Raising a lower bound with many small moment matrices: 6 electrons in 5 orbitals of the molecule C=C1CO1

The molecule C₃H₄O (SMILES C=C1CO1, with its heavy atoms numbered from the left). Bond lengths in Å: C2–C3 1.44; C3–O 1.43. We keep 6 electrons in 5 localized RHF/6-31G* orbitals, and freeze the other 24. Filled in the mean field: 1 = σ(C3–O), 2 = σ(C2–C3), 3 = p(O). Empty: 4 = σ*(C3–O), 5 = σ*(C2–C3).

Let a_p and b_p remove an up and a down electron from orbital p, and E_pq = a_p†a_q + b_p†b_q. Then H = Σ h_pq E_pq + ½ Σ (pq|rs) (E_pq E_rs − δ_qr E_ps) is defined by these rounded integrals, with h_pq = h_qp and (pq|rs) = (qp|rs) = (rs|pq). Any others are set to zero. That can drop small repulsion integrals, apart from their mean field, which we add to h. With that and the rounding, this H is only a model of the active space. Energies are in millihartree.
h11 = −3608, h22 = −2951, h33 = −3138, h44 = −2569, h55 = −2024, h12 = −282, h14 = 266, h15 = 134, h24 = −131, h25 = 37, h45 = −31
(11|11) = 757, (11|22) = 421, (11|33) = 612, (11|44) = 649, (11|55) = 423, (22|22) = 698, (22|33) = 343, (22|44) = 458, (22|55) = 630, (33|33) = 734, (33|44) = 521, (33|55) = 343, (44|44) = 640, (44|55) = 464, (55|55) = 623
(12|12) = 14, (13|13) = 42, (14|14) = 170, (15|15) = 13, (23|23) = 2, (24|24) = 19, (25|25) = 154, (34|34) = 20, (45|45) = 22
(11|12) = 25, (11|14) = −85, (11|15) = −48, (11|24) = 29, (11|25) = −40, (11|45) = −7, (22|12) = 25, (22|14) = 64, (22|15) = −3, (22|24) = 30, (22|25) = 12, (22|45) = −36, (33|12) = 22, (33|14) = −159, (33|15) = −37, (33|24) = 21, (33|25) = 11, (33|45) = 2, (44|12) = 18, (44|14) = −3, (44|15) = −32, (44|24) = 26, (44|25) = −78, (44|45) = −12, (55|12) = 19, (55|14) = 65, (55|24) = 20, (55|25) = 15, (55|45) = −31
(12|14) = −2, (12|15) = −9, (12|24) = 13, (12|25) = 10, (12|45) = −14, (13|23) = 3, (13|34) = −23, (13|35) = −3, (14|15) = 15, (14|25) = −50, (14|45) = −17, (15|24) = −12, (15|45) = 10, (24|25) = −5, (24|45) = −18, (25|45) = −4, (34|35) = 2

E₀ is the lowest energy of this finite-basis H for 6 electrons with total spin 0. ⟨H⟩ is linear in the moments γ_pq = ⟨E_pq⟩ and Γ(pq|rs) = ⟨E_pq E_rs⟩ − δ_qr γ_ps, the spin-free one- and two-electron reduced density matrices (RDMs). As H is real, we can take the state to be real, with γ_pq = γ_qp and Γ(pq|rs) = Γ(rs|pq) = Γ(qp|sr). Minimizing ⟨H⟩ over all values of the moments that meet a chosen set of necessary conditions is a semidefinite program, and gives a lower bound (the variational 2-RDM method, or bootstrap).

Our operators are the excitations E_pq, the triplet excitations M_pq = √6 b_p†a_q, the singlet pairs S_pq = b_q a_p + b_p a_q, the triplet pairs T_pq = √6 a_q a_p, the hole pairs S† and T†, and c_p = √2 a_p and c†. The square roots only clear fractions. Averaging a state over all directions of its spin leaves γ and Γ unchanged, so we always do so, for trial states too. Then γ and Γ determine the averages of our operators' products, through ⟨a_p†a_q⟩ = γ_pq/2, ⟨a_p†b_r†b_s a_q⟩ = [2Γ(pq|rs) + Γ(ps|rq)]/6 and ⟨a_p†a_r†a_s a_q⟩ = [Γ(pq|rs) − Γ(ps|rq)]/6, and the same with a and b exchanged.

The N-representability conditions that we impose are:
- Sum rules, two for the number of electrons and one for the total spin: Σ γ_pp = 6, Σ_r Γ(pq|rr) = 5γ_pq and Σ_r Γ(pr|rq) = −γ_pq.
- The square O†O has ⟨O†O⟩ ≥ 0 for every real combination O of the operators in a chosen basis, so that their moment matrix ⟨A†B⟩ is positive semidefinite. It has a block for each type of operator, and the constant 1 counts as type E. Complete blocks give the P (S, T), Q (S†, T†) and G (E, M) conditions.

For a cubic operator O, the three-body terms cancel in the anticommutator {O†, O} = O†O + OO†, which we take as its square. So ⟨{O†, O}⟩ ≥ 0 is one more condition on the same moments (Erdahl). Cubic operators in the basis get blocks of their own, with entries ⟨{A†, B}⟩. The blocks Ec and Ma hold the products E_pq c_r (spin 1/2) and M_pq a_r (spin 3/2), and if complete they give the T2 condition. Sc and Ta hold S_pq c_r (spin 1/2) and T_pq a_r (spin 3/2), and give T1. Not all are independent, as S_pq c_r + S_qr c_p + S_rp c_q = 0.

This H is small enough to diagonalize, so we do that first. To make a trial state, we take the main kets of the exact lowest state, and optimize and round their amplitudes. This trial state, which we don't normalize, gives an upper bound. In its kets, pq creates the singlet pair a_p†b_q† + a_q†b_p†, and pp creates a_p†b_p†.
ψ = 1000|11 22 33⟩ − 98|22 33 44⟩ − 86|11 33 55⟩ − 16|22 33 45⟩ − 15|12 33 44⟩ − 14|12 33 45⟩ − 12|11 22 44⟩ + 12|14 25 33⟩ − 11|11 33 44⟩ − 10|12 33 55⟩ + 9|33 44 55⟩ + 8|14 22 33⟩ − 7|22 33 55⟩ − 6|11 33 45⟩ − 3|25 33 44⟩ − 2|11 22 45⟩
Its energy is U ≈ −11851.868, and its correlation energy, counted from its first ket, is 35. The orbitals hold 1.98, 1.98, 2.00, 0.02 and 0.02 electrons. By the gap we mean U minus the lower bound, and by a gain or loss a rise or fall of the lower bound. We also use E₀ to judge our progress and decide when to stop.

We start with every linear and quadratic operator in the basis. The bound is then −11852.967.

Small matrices are cheaper than large ones, so instead of enlarging that basis we now choose small sets of operators of one type, and require each set's own moment matrix to be positive semidefinite. Sets may overlap. A step can start a new set, extend one, or merge two, and its cost is the number of new entries below the diagonal. At each step we look for moves that would rule out the current minimizer, and shortlist them by cheap estimates that use ψ. We try each candidate by solving again, and keep the one that gains most for its cost. Those that we show or work through are picked afterwards: the best of each sort of move, and a random sample of the others. Choices are made before rounding, and ties or very near ties are broken arbitrarily. Gains, losses and computed bounds follow from the rounded gaps, so a very small gain or loss shows as zero. Moments, matrix entries, weights and other diagnostics are each rounded from unrounded values, so they can disagree in the last digits, or show as zero when small. Numbers are computed in floating point unless they are called proved. Proved bounds are rounded outwards, and the windows between them come from the printed numbers, as do percentages. By the minimizer we mean the optimal moments, taken near their analytic centre if they aren't unique.

The dual solution is a certificate: it writes ⟨H⟩ as the bound plus nonnegative terms, such as weighted squares. A term's slack is its value in ψ, so the slacks add up to the gap and show where the bound, or ψ, falls short. In a tight certificate, an operator's square can therefore have a large weight only if the operator nearly annihilates ψ. A certificate's split into squares isn't unique, so squares that we quote in different places can come from different splits.

Step 1. The gap is 1.099. We try 18 candidates, and show 6.
Slack in each block or other part of the certificate, leaving out any that rounds to zero: E 0.72, M 0.24, S 0.02, S† 0.05, T† 0.07.
The minimizer has Γ(12|54) = 0.0186 (0.0154 in ψ; coefficient −28 in ⟨H⟩, counting every term with this moment). For A = M11a4 and B = M21a5,
⟨{A†, A}⟩ = 3γ11 − 3Γ(11|11) − Γ(11|44) − 2Γ(14|41) = 0.0032
⟨{A†, B}⟩ = −2Γ(12|54) − Γ(14|52) = −0.0221, ⟨{B†, B}⟩ = 3γ22 − 2Γ(11|22) + Γ(11|55) − Γ(12|21) − Γ(15|51) − 2Γ(22|55) − Γ(25|52) = 0.099
So O = A + 0.2B has ⟨{O†, O}⟩ = −0.0017, against 0.0017 in ψ.
candidate | a violated O | ⟨{O†, O}⟩ | in ψ | cost | gain
start {M11a2, M51a4} | M11a2 + 0.8 M51a4 | −0.0029 | 0.0024 | 1 | 0.023
start {M11a4, M21a5} | M11a4 + 0.2 M21a5 | −0.0017 | 0.0017 | 1 | 0.055
start {M12a4, M22a5} | M22a5 + 0.2 M12a4 | −0.0019 | 0.0016 | 1 | 0.090
start {S12c5, S22c4} | S12c5 − 0.3 S22c4 | −0.0019 | 0.0027 | 1 | 0.049
start {S24c5, S25c4} | S24c5 − 0.3 S25c4 | −0.0017 | 0.00068 | 1 | 0.022
start {S24c5, S55c1} | S24c5 + 0.1 S55c1 | −0.0012 | 0.0015 | 1 | 0.028
We start {M12a4, M22a5}.

Step 2. The gap is 1.009. We try 19 candidates, and show 6.
For A = M11a4 and B = M22a4,
⟨{A†, A}⟩ = 3γ11 − 3Γ(11|11) − Γ(11|44) − 2Γ(14|41) = 0.0034
⟨{A†, B}⟩ = −Γ(11|22) − 2Γ(12|21) = −0.0067, ⟨{B†, B}⟩ = 3γ22 − 3Γ(22|22) − Γ(22|44) − 2Γ(24|42) = 0.0102
So O = A + 0.6B has ⟨{O†, O}⟩ = −0.0010, against 0.00035 in ψ.
candidate | a violated O | ⟨{O†, O}⟩ | in ψ | cost | gain
start {M11a4, M22a4} | M11a4 + 0.6 M22a4 | −0.0010 | 0.00035 | 1 | 0.016
start {M41a5, M52a5} | M52a5 + 0.2 M41a5 | −0.0014 | 0.0015 | 1 | 0.041
start {M51a5, M52a4, M54a5} | M51a5 − 0.6 M54a5 − 0.3 M52a4 | −0.0027 | 0.0014 | 3 | 0.056
start {S11c5, S22c5} | S22c5 − 0.2 S11c5 | −0.0012 | 0.0032 | 1 | 0.029
start {S22c4, S25c1} | S25c1 + 0.2 S22c4 | −0.0011 | 0.00052 | 1 | 0.058
start {S25c4, S55c1} | S25c4 + 0.2 S55c1 | −0.0011 | 0.00041 | 1 | 0.063
We start {S25c4, S55c1}.

Step 3. The gap is 0.946. We try 21 candidates, and show 7.
Terms with most slack, taking at most one from each block: the square of E22 + 0.95 E55 + 0.43 E12 − 1.83 + … with weight 178 has 0.26; the square of M22a5 + 0.19 M12a4 with weight 97 has 0.15; the square of T14† − 0.17 T25† + 0.16 T15† + 0.06 T24† + … with weight 196 has 0.12.
The minimizer has Γ(22|25) = 0.008 (0.001 in ψ; coefficient 24 in ⟨H⟩) and γ44 = 0.0244 (0.0231 in ψ). For A = S25c4, B = S55c1 and C = S22c4,
⟨{A†, A}⟩ = 4 − 2γ22 − 2γ44 − 2γ55 + Γ(22|44) + 2Γ(22|55) + 2Γ(25|52) + Γ(44|55) = 0.00661
⟨{A†, B}⟩ = 2Γ(14|52) = −0.0300, ⟨{B†, B}⟩ = 8 − 4γ11 − 8γ55 + 4Γ(11|55) + 4Γ(55|55) = 0.136
⟨{A†, C}⟩ = −4γ25 + 4Γ(22|25) + 2Γ(25|44) = 0.0100, ⟨{B†, C}⟩ = 0, ⟨{C†, C}⟩ = 8 − 8γ22 − 4γ44 + 4Γ(22|22) + 4Γ(22|44) = 0.136
So O = A + 0.2B − 0.1C has ⟨{O†, O}⟩ = −0.00059, against 0.0011 in ψ.
candidate | a violated O | ⟨{O†, O}⟩ | in ψ | cost | gain
add S22c4 to {S25c4, S55c1} | S25c4 + 0.2 S55c1 − 0.1 S22c4 | −0.00059 | 0.0011 | 2 | 0.072
add S44c2 to {S25c4, S55c1} | S25c4 + 0.22 S55c1 + 0.03 S44c2 | −0.00016 | 0.00024 | 2 | 0.017
start {M11a4, M21a5} | M11a4 + 0.2 M21a5 | −0.00064 | 0.0017 | 1 | 0.015
start {M12a5, M54a5} | M54a5 + 0.7 M12a5 | −0.0010 | 0.0013 | 1 | 0.007
start {M14a5, M41a4, M52a4} | M41a4 + 0.2 M52a4 + 0.01 M14a5 | −0.0013 | 0.00047 | 3 | 0.114
start {M14a5, M51a5, M52a4} | M51a5 − 0.3 M52a4 − 0.01 M14a5 | −0.0016 | 0.00032 | 3 | 0.037
start {S15c2, S44c5} | S15c2 + 0.01 S44c5 | −0.00063 | 0.00030 | 1 | 0.011
We start {M14a5, M41a4, M52a4}.

Step 4. The gap is 0.832. We try 19 candidates, and show 5.
The minimizer has Γ(44|55) = 0.0060 (0.0029 in ψ) and Γ(45|45) = 0.0058 (0.0038 in ψ; coefficient 22 in ⟨H⟩). For A = M42a5 and B = M52a4,
⟨{A†, A}⟩ = 3γ44 − 2Γ(22|44) + Γ(22|55) − Γ(24|42) − Γ(25|52) − 2Γ(44|55) − Γ(45|54) = 0.0013
⟨{A†, B}⟩ = −3Γ(45|45) = −0.0174, ⟨{B†, B}⟩ = 3γ55 + Γ(22|44) − 2Γ(22|55) − Γ(24|42) − Γ(25|52) − 2Γ(44|55) − Γ(45|54) = 0.100
So O = A + 0.2B has ⟨{O†, O}⟩ = −0.0017, against 0.0025 in ψ.
candidate | a violated O | ⟨{O†, O}⟩ | in ψ | cost | gain
add M42a5 to {M14a5, M41a4, M52a4} | M42a5 + 0.2 M52a4 | −0.0017 | 0.0025 | 3 | 0.214
add S11c2 to {S25c4, S55c1} | S25c4 + 0.23 S55c1 − 0.006 S11c2 | −0.00028 | 0.00021 | 2 | 0.020
start {M42a5, M52a4} | M42a5 + 0.2 M52a4 | −0.0017 | 0.0025 | 1 | 0.069
start {S11c5, S22c5} | S22c5 − 0.2 S11c5 | −0.00082 | 0.0032 | 1 | 0.020
start {S12c5, S22c4} | S12c5 − 0.3 S22c4 | −0.0011 | 0.0027 | 1 | 0.026
We add M42a5 to {M14a5, M41a4, M52a4}.

Step 5. The gap is 0.618. We try 22 candidates, and show 6.
Slack by part: E 0.24, M 0.07, S 0.03, S† 0.04, T† 0.08, Ma 0.14, Sc 0.02.
Terms with most slack: the square of M41a4 + 0.67 M42a5 + 0.27 M52a4 + … with weight 122 has 0.12; the square of E14 + 0.92 E25 + 0.9 E55 − 1.52 + … with weight 146 has 0.10.
candidate | a violated O | ⟨{O†, O}⟩ | in ψ | cost | gain
add M51a2 to {M12a4, M22a5} | M22a5 + 0.2 M12a4 − 0.01 M51a2 | −0.00039 | 0.0014 | 2 | 0.005
add M41a5 to {M14a5, M41a4, M42a5, M52a4} | M42a5 − 0.1 M41a5 + 0.1 M52a4 + 0.02 M14a5 | −0.00042 | 0.00027 | 4 | 0.066
add S44c1 to {S25c4, S55c1} | S25c4 + 0.5 S44c1 + 0.2 S55c1 | −0.0012 | 0.00083 | 2 | 0.010
start {M11a4, M21a5} | M11a4 + 0.2 M21a5 | −0.00060 | 0.0017 | 1 | 0.010
start {M21a5, M54a5} | M54a5 − 0.1 M21a5 | −0.00056 | 0.00017 | 1 | 0.008
start {S14c5, S15c2} | S15c2 − 0.2 S14c5 | −0.00065 | 0.00073 | 1 | 0.006
We add M41a5 to {M14a5, M41a4, M42a5, M52a4}.

Step 6. The gap is 0.552. We try 21 candidates, and show 5.
The minimizer has Γ(11|55) = 0.0297 (0.0315 in ψ). For A = S15c2 and B = S44c5,
⟨{A†, A}⟩ = 4 − 2γ11 − 2γ22 − 2γ55 + Γ(11|22) + 2Γ(11|55) + 2Γ(15|51) + Γ(22|55) = −0.0006
⟨{A†, B}⟩ = −2Γ(14|24) = −0.051, ⟨{B†, B}⟩ = 8 − 8γ44 − 4γ55 + 4Γ(44|44) + 4Γ(44|55) = 7.84
So O = A + 0.01B has ⟨{O†, O}⟩ = −0.00084, against 0.00030 in ψ.
candidate | a violated O | ⟨{O†, O}⟩ | in ψ | cost | gain
add S25c1 to {S25c4, S55c1} | S25c4 + 0.3 S25c1 + 0.25 S55c1 | −0.00046 | 0.00069 | 2 | 0.030
start {M11a2, M12a5, M54a5} | M11a2 − M12a5 − M54a5 | −0.0065 | 0.0025 | 3 | 0.033
start {S14c5, S15c2} | S15c2 − 0.2 S14c5 | −0.0010 | 0.00073 | 1 | 0.018
start {S15c2, S25c1} | S15c2 − 0.2 S25c1 | −0.0011 | 0.00058 | 1 | 0.015
start {S15c2, S44c5} | S15c2 + 0.01 S44c5 | −0.00084 | 0.00030 | 1 | 0.018
We start {S15c2, S44c5}.

Step 7. The gap is 0.534. We try 22 candidates, and show 5.
The minimizer has Γ(22|24) = −0.014 (0.000 in ψ; coefficient 60 in ⟨H⟩). For A = S25c4, B = S22c5 and C = S55c1,
⟨{A†, A}⟩ = 4 − 2γ22 − 2γ44 − 2γ55 + Γ(22|44) + 2Γ(22|55) + 2Γ(25|52) + Γ(44|55) = 0.0071
⟨{A†, B}⟩ = 2γ24 − 2Γ(22|24) + 2Γ(25|54) = 0.0029, ⟨{B†, B}⟩ = 8 − 8γ22 − 4γ55 + 4Γ(22|22) + 4Γ(22|55) = 0.0042
⟨{A†, C}⟩ = 2Γ(14|52) = −0.0305, ⟨{B†, C}⟩ = −4Γ(12|52) = −0.0042, ⟨{C†, C}⟩ = 8 − 4γ11 − 8γ55 + 4Γ(11|55) + 4Γ(55|55) = 0.132
So O = A − 0.4B + 0.2C has ⟨{O†, O}⟩ = −0.00080, against 0.00075 in ψ.
candidate | a violated O | ⟨{O†, O}⟩ | in ψ | cost | gain
add S22c4 to {S25c4, S55c1} | S25c4 + 0.23 S55c1 − 0.05 S22c4 | −0.00034 | 0.00046 | 2 | 0.020
add S22c5 to {S25c4, S55c1} | S25c4 − 0.4 S22c5 + 0.2 S55c1 | −0.00080 | 0.00075 | 2 | 0.014
add S44c1 to {S25c4, S55c1} | S25c4 + 0.6 S44c1 + 0.2 S55c1 | −0.0016 | 0.0012 | 2 | 0.013
start {M11a2, M12a5, M41a5} | M11a2 − 0.6 M12a5 − 0.1 M41a5 | −0.0014 | 0.00058 | 3 | 0.017
start {S11c4, S14c5, S44c2, S55c2} | S14c5 + 0.7 S55c2 + 0.3 S11c4 + 0.1 S44c2 | −0.0030 | 0.00089 | 6 | 0.016
We add S22c4 to {S25c4, S55c1}.

Step 8. The gap is 0.514. We try 22 candidates, and show 8.
The minimizer has Γ(11|15) = 0.011 (0.000 in ψ; coefficient −96 in ⟨H⟩). For A = M12a5, B = M11a2 and C = M54a5,
⟨{A†, A}⟩ = 3γ11 − 2Γ(11|22) − 2Γ(11|55) − Γ(12|21) − Γ(15|51) + Γ(22|55) − Γ(25|52) = 0.0035
⟨{A†, B}⟩ = 3Γ(11|15) + Γ(12|25) − Γ(15|22) = 0.0028, ⟨{B†, B}⟩ = 3γ11 − 3Γ(11|11) − Γ(11|22) − 2Γ(12|21) = 0.0018
⟨{A†, C}⟩ = −Γ(12|45) − 2Γ(15|42) = −0.0025, ⟨{B†, C}⟩ = 0, ⟨{C†, C}⟩ = 3γ55 − Γ(44|55) − 2Γ(45|54) − 3Γ(55|55) = 0.0014
So O = A − 0.9B + 0.9C has ⟨{O†, O}⟩ = −0.0034, against 0.0022 in ψ.
candidate | a violated O | ⟨{O†, O}⟩ | in ψ | cost | gain
add M51a5 to {M14a5, M41a4, M41a5, M42a5, M52a4} | M51a5 + 0.9 M42a5 − 0.2 M52a4 | −0.0027 | 0.00035 | 5 | 0.024
add S14c5 to {S22c4, S25c4, S55c1} | S25c4 + 0.23 S55c1 − 0.2 S14c5 − 0.04 S22c4 | −0.00038 | 0.00022 | 3 | 0.048
add S25c1 to {S22c4, S25c4, S55c1} | S25c1 + 0.22 S22c4 + 0.04 S55c1 | −0.00024 | 0.00047 | 3 | 0.011
add S44c5 to {S22c4, S25c4, S55c1} | S25c4 + 0.23 S55c1 − 0.04 S22c4 + 0.005 S44c5 | −0.00018 | 0.00058 | 3 | 0.015
start {M11a2, M12a5, M41a5} | M11a2 − 0.5 M12a5 − 0.1 M41a5 | −0.0011 | 0.00043 | 3 | 0.013
start {M11a2, M12a5, M54a5} | M12a5 − 0.9 M11a2 + 0.9 M54a5 | −0.0034 | 0.0022 | 3 | 0.017
start {M12a5, M21a5, M22a4} | M22a4 + 0.6 M12a5 − 0.2 M21a5 | −0.0014 | 0.00036 | 3 | 0.012
start {M12a5, M21a5, M22a4, M54a5} | M22a4 + 0.7 M12a5 + 0.6 M54a5 − 0.3 M21a5 | −0.0027 | 0.00032 | 6 | 0.026
We add S14c5 to {S22c4, S25c4, S55c1}.

Step 9. The gap is 0.466. We try 18 candidates, and show 7.
candidate | a violated O | ⟨{O†, O}⟩ | in ψ | cost | gain
add M24a5 to {M14a5, M41a4, M41a5, M42a5, M52a4} | M42a5 − 0.1 M41a5 + 0.026 M14a5 − 0.02 M24a5 | −0.00052 | 0.00055 | 5 | 0.052
add M52a5 to {M14a5, M41a4, M41a5, M42a5, M52a4} | M42a5 − 0.9 M52a5 − 0.3 M41a5 + 0.16 M52a4 + 0.03 M14a5 | −0.0013 | 0.00030 | 5 | 0.037
add S14c5 to {S15c2, S44c5} | S15c2 − 0.2 S14c5 + 0.005 S44c5 | −0.00031 | 0.00047 | 2 | 0.008
start {M11a2, M12a5, M51a4} | M11a2 − 0.6 M12a5 + 0.5 M51a4 | −0.0020 | 0.0018 | 3 | 0.010
start {M11a2, M12a5, M54a5} | M12a5 − 0.9 M11a2 + 0.9 M54a5 | −0.0035 | 0.0022 | 3 | 0.012
start {M21a2, M42a5, M44a5} | M42a5 − 0.8 M21a2 + 0.7 M44a5 | −0.0024 | 0.0020 | 3 | 0.007
start {S14c2, S22c5, S25c4, S55c1} | S22c5 − S25c4 + 0.7 S14c2 − 0.2 S55c1 | −0.0052 | 0.0013 | 6 | 0.018
We add M24a5 to {M14a5, M41a4, M41a5, M42a5, M52a4}.

Step 10. The gap is 0.414. We try 20 candidates, and show 7.
Terms with most slack: the square of E14 + 0.37 E55 + 0.36 E22 − 0.76 + … with weight 428 has 0.09; the square of T14† − 0.42 T25† + 0.11 T15† + 0.08 T12† + … with weight 119 has 0.05.
The minimizer has Γ(11|15) = 0.011 (0.000 in ψ; coefficient −96 in ⟨H⟩). For A = M12a5, B = M11a2 and C = M54a5,
⟨{A†, A}⟩ = 3γ11 − 2Γ(11|22) − 2Γ(11|55) − Γ(12|21) − Γ(15|51) + Γ(22|55) − Γ(25|52) = 0.0034
⟨{A†, B}⟩ = 3Γ(11|15) + Γ(12|25) − Γ(15|22) = 0.0030, ⟨{B†, B}⟩ = 3γ11 − 3Γ(11|11) − Γ(11|22) − 2Γ(12|21) = 0.0014
⟨{A†, C}⟩ = −Γ(12|45) − 2Γ(15|42) = −0.0029, ⟨{B†, C}⟩ = 0, ⟨{C†, C}⟩ = 3γ55 − Γ(44|55) − 2Γ(45|54) − 3Γ(55|55) = 0.0012
So O = A − 0.9B + 0.9C has ⟨{O†, O}⟩ = −0.0051, against 0.0022 in ψ.
candidate | a violated O | ⟨{O†, O}⟩ | in ψ | cost | gain
add M52a5 to {M14a5, M24a5, M41a4, M41a5, M42a5, M52a4} | M52a5 + 0.2 M41a5 − 0.2 M52a4 − 0.02 M24a5 | −0.0012 | 0.00049 | 6 | 0.062
add S14c5 to {S15c2, S44c5} | S15c2 − 0.3 S14c5 | −0.00030 | 0.0010 | 2 | 0.010
add S45c1 to {S15c2, S44c5} | S15c2 + 0.2 S45c1 + 0.006 S44c5 | −0.00032 | 0.00052 | 2 | 0.009
start {M11a2, M12a5, M54a5} | M12a5 − 0.9 M11a2 + 0.9 M54a5 | −0.0051 | 0.0022 | 3 | 0.028
start {M21a2, M21a5, M22a4, M42a5} | M21a2 − 0.8 M22a4 − 0.8 M42a5 + 0.3 M21a5 | −0.0042 | 0.0023 | 6 | 0.021
start {M42a5, M51a5} | M42a5 + 0.5 M51a5 | −0.0010 | 0.00083 | 1 | 0.006
start {S14c5, S44c2, S55c2} | S14c5 + 0.7 S55c2 + 0.1 S44c2 | −0.0019 | 0.0011 | 3 | 0.008
We add M52a5 to {M14a5, M24a5, M41a4, M41a5, M42a5, M52a4}.

Steps 11 to 28, showing only what we keep:
step | gap | choice | cost | gain
11 | 0.352 | start {M11a2, M12a5, M41a5} | 3 | 0.023
12 | 0.329 | add S15c4 to {S14c5, S22c4, S25c4, S55c1} | 4 | 0.016
13 | 0.313 | merge {M14a5, M24a5, M41a4, M41a5, M42a5, M52a4, M52a5} and {M11a2, M12a5, M41a5} | 12 | 0.037
14 | 0.276 | add S11c2 to {S14c5, S15c4, S22c4, S25c4, S55c1} | 5 | 0.017
15 | 0.259 | add M51a4 to {M11a2, M12a5, M14a5, M24a5, M41a4, M41a5, M42a5, M52a4, M52a5} | 9 | 0.023
16 | 0.236 | add M41a2 to {M11a2, M12a5, M14a5, M24a5, M41a4, M41a5, M42a5, M51a4, M52a4, M52a5} | 10 | 0.016
17 | 0.220 | add S55c2 to {S11c2, S14c5, S15c4, S22c4, S25c4, S55c1} | 6 | 0.012
18 | 0.208 | add S22c5 to {S11c2, S14c5, S15c4, S22c4, S25c4, S55c1, S55c2} | 7 | 0.010
19 | 0.198 | add M11a4 to {M11a2, M12a5, M14a5, M24a5, M41a2, M41a4, M41a5, M42a5, M51a4, M52a4, M52a5} | 11 | 0.014
20 | 0.184 | add M32a3 to {M11a2, M11a4, M12a5, M14a5, M24a5, M41a2, M41a4, M41a5, M42a5, M51a4, M52a4, M52a5} | 12 | 0.012
21 | 0.172 | add M21a4 to {M11a2, M11a4, M12a5, M14a5, M24a5, M32a3, M41a2, M41a4, M41a5, M42a5, M51a4, M52a4, M52a5} | 13 | 0.012
22 | 0.160 | start {M31a3, M32a3} | 1 | 0.001
23 | 0.159 | add M22a5 to {M11a2, M11a4, M12a5, M14a5, M21a4, M24a5, M32a3, M41a2, M41a4, M41a5, M42a5, M51a4, M52a4, M52a5} | 14 | 0.010
24 | 0.149 | add M51a2 to {M11a2, M11a4, M12a5, M14a5, M21a4, M22a5, M24a5, M32a3, M41a2, M41a4, M41a5, M42a5, M51a4, M52a4, M52a5} | 15 | 0.034
25 | 0.115 | add M44a5 to {M11a2, M11a4, M12a5, M14a5, M21a4, M22a5, M24a5, M32a3, M41a2, M41a4, M41a5, M42a5, M51a2, M51a4, M52a4, M52a5} | 16 | 0.010
26 | 0.105 | add M33a4 to {M31a3, M32a3} | 2 | 0.001
27 | 0.104 | merge {M12a4, M22a5} and {M11a2, M11a4, M12a5, M14a5, M21a4, M22a5, M24a5, M32a3, M41a2, M41a4, M41a5, M42a5, M44a5, M51a2, M51a4, M52a4, M52a5} | 16 | 0.003
28 | 0.101 | add M22a4 to {M11a2, M11a4, M12a4, M12a5, M14a5, M21a4, M22a5, M24a5, M32a3, M41a2, M41a4, M41a5, M42a5, M44a5, M51a2, M51a4, M52a4, M52a5} | 18 | 0.006

We stop here, because the gap meets our target of 0.097. We did try 13 more candidates, which would have gained up to 0.009, but we leave them out. We end with 4 sets and 203 entries, for which the bound is −11851.963 and the gap is 0.095:
set | loss if removed
M31a3, M32a3, M33a4 | 0.001
M11a2, M11a4, M12a4, M12a5, M14a5, M21a4, M22a4, M22a5, M24a5, M32a3, M41a2, M41a4, M41a5, M42a5, M44a5, M51a2, M51a4, M52a4, M52a5 | 0.760
S15c2, S44c5 | 0.000
S11c2, S14c5, S15c4, S22c4, S22c5, S25c4, S55c1, S55c2 | 0.006
Merging all the sets of each type would take 255 entries and leave a gap of 0.089.

Completing every cubic block would leave a gap of 0.027.

The sum-of-squares certificate for the conditions that we chose, rounded to rational numbers and verified in exact arithmetic, proves E₀ ≥ −11851.964. These are some of its main squares:
weight | operator | slack
344 | S11† + 0.13 S12† − 0.1 S14† + 0.1 S44† + … | 0.007
193 | M11a2 − 0.58 M52a5 − 0.3 M32a3 − 0.27 M44a5 + … | 0.002
156 | M11a4 − 0.71 M22a5 + 0.27 M44a5 + 0.11 M22a4 + … | 0.006
95 | M42a5 − 0.22 M41a4 − 0.22 M12a5 + 0.15 M22a5 + … | 0.002
82 | S25c4 + 0.21 S55c1 + 0.17 S55c2 + 0.1 S15c4 + … | 0.004
52 | M44a5 + 0.92 M22a5 + 0.59 M22a4 + 0.25 M12a4 + … | 0.002
To see why S11† and S44† go together, note that S11†|22 33 44⟩ = S44†|11 22 33⟩. These kets have amplitudes −98 and 1000 in ψ, so they cancel in S11† + 0.098 S44†. Its square averages to 0.0023 in ψ, against 0.040 for S11† alone.
Since M42a5 takes an electron from the nearly empty σ*(C2–C3), and its adjoint puts an electron into the nearly full σ(C2–C3), both nearly annihilate ψ, and its square averages to only 0.0029 there.
Since S25c4 takes an electron from the nearly empty σ*(C2–C3), and its adjoint puts an electron into the nearly full σ(C2–C3), both nearly annihilate ψ, and its square averages to only 0.0063 there.

With the trial state, we have proved −11851.964 ≤ E₀ ≤ −11851.868, a window of 0.096, or 0.27% of ψ's correlation energy. Our earlier diagonalization gave E₀ ≈ −11851.894, so the lower bound is off by 0.070 and the upper by 0.026.